Band bottom of a rectangular array of quantum dots with plane group p2mm

A particle in the infinite continuum has H = −∇²/(4π²) + V. The cell is spanned by perpendicular vectors of lengths 1 and 1.25. With centres in fractional coordinates, V = −2.5 in discs of radius 0.12 centred at (1/4, 0) and (3/4, 0); V = −2.5 in a disc of radius 0.18 centred at (1/2, 1/2); and V = 0 elsewhere. Bound its least energy E₀.

Bounds are rounded outwards (lower ones down, upper ones up), and each term in a sum's upper bound is rounded up. Percentage widths come from the printed numbers.

The discs fill f = 2×π×0.12²/1.25 ≈ 0.07238 and π×0.18²/1.25 ≈ 0.08143 of the cell. So ⟨V⟩ ≈ −0.38453, its variance is σ² ≈ 0.8135, and −2.5 ≤ E₀ ≤ −0.384. Wave vectors are listed in the reciprocal basis, so exp(2πi G·r) is periodic for integers G = (h, j), and |G|² = h² + 0.64j². The ground state is periodic, and every wave but the constant has kinetic energy t = |G|² ≥ 0.64. Temple's bound fails, since 0.64 − 2.5 doesn't exceed ⟨V⟩. Capping all those t at 0.64 lowers H to 0.64 + V minus 0.64 times the projector on the constant. So E is a lower bound if 0.64 + V − E is positive, with harmonic mean at least 0.64. At E = −1.985 that mean is 1/(0.07238/0.125 + 0.08143/0.125 + 0.84619/2.625) ≈ 0.6440.

The Fourier coefficients are V(G) = Σ V f F S, where F = 2J₁(x)/x at x = 2π|G| × radius, and S is the mean of exp(−2πi G·r) over the centres. Let w sum |V(G)|² over a set of equivalent G, so that by Parseval the w total σ². Off the constant, H ≥ t − 2.5, so by the Schur complement any E below −1.86 with Σ w/(t − 2.5 − E) ≤ ⟨V⟩ − E is a lower bound. Try E = −1.861, with F and w calculated from unrounded values:

G | count | t | x | F | S | w | w/(t − 0.639) ≤
(0, 1) | 2 | 0.64 | 0.60, 0.90 | 0.955, 0.901 | 1, −1 | 0.0002244003 | 0.2245
(1, 0) | 2 | 1 | 0.75, 1.13 | 0.931, 0.848 | 0, −1 | 0.059661 | 0.1653
(1, 1) | 4 | 1.64 | 0.97, 1.45 | 0.888, 0.760 | 0, 1 | 0.095681 | 0.0956
(0, 2) | 2 | 2.56 | 1.21, 1.81 | 0.829, 0.643 | 1, 1 | 0.15775 | 0.0822
(1, 2) | 4 | 3.56 | 1.42, 2.13 | 0.767, 0.529 | 0, −1 | 0.046409 | 0.0159
(2, 0) | 2 | 4 | 1.51, 2.26 | 0.741, 0.483 | −1, 1 | 0.002565 | 0.0008
(2, 1) | 4 | 4.64 | 1.62, 2.44 | 0.705, 0.421 | −1, −1 | 0.18165 | 0.0455
(0, 3) | 2 | 5.76 | 1.81, 2.71 | 0.643, 0.322 | 1, −1 | 0.005152 | 0.0011

The remaining 0.2644, or 33% of σ², has t ≥ 6.56 and adds at most 0.0447. The total, 0.6756, is under ⟨V⟩ − E ≥ 1.4764, so E₀ ≥ −1.861, which beats −1.985.

Now keep all waves below t = Λ, and write [g] for a function's matrix in them. Schur's bound subtracts ([V²] − [V]²)/(Λ − 2.5 − E) from [V]. Capping the kinetic energy at Λ replaces [V] by [1/(Λ + V − E)]⁻¹ − Λ + E, since a positive g is at least [1/g]⁻¹. Either way, E is a lower bound if t plus that matrix has no eigenvalue below E.

waves | Λ | Ritz (upper) | Schur | capped | width/(⟨V⟩ − E₀) | time
1 | 0.640 | −0.38 | −2.29 | −1.99 | 324% | 4 ms
9 | 2.56 | −0.61 | −1.49 | −1.15 | 109% | 4 ms
23 | 6.56 | −0.841 | −0.965 | −0.931 | 18% | 7 ms
71 | 18.6 | −0.875 | −0.893 | −0.892 | 3.4% | 17 ms
199 | 51.6 | −0.8802 | −0.8837 | −0.8836 | 0.68% | 65 ms
603 | 153 | −0.88123 | −0.88187 | −0.88186 | 0.13% | 0.6 s

So −0.88186 ≤ E₀ ≤ −0.88123. From 71 waves on, the width falls about as Λ^−1.6. The Ritz state has kinetic energy 0.70, and 1.5% and 62% of its weight in the two sets of discs, which fill 7.2% and 8.1%.

Second-order perturbation theory has Σw/t ≈ 0.00035 + 0.05966 + 0.05834 + 0.06162 + 0.01304 + 0.00064 + 0.03915 + 0.00089, plus at most 0.0404. Its energy, in [−0.659, −0.618], is provably too high.

At other strengths:

V scaled by | ⟨V⟩ | capped, one wave | E₀ from 199 waves
−1 | 0.385 | 0.080 | [0.2282, 0.2293]
0.25 | −0.096 | −0.241 | [−0.1144, −0.1142]
1 | −0.385 | −1.985 | [−0.8836, −0.8802]
4 | −1.538 | −9.465 | [−7.323, −7.290]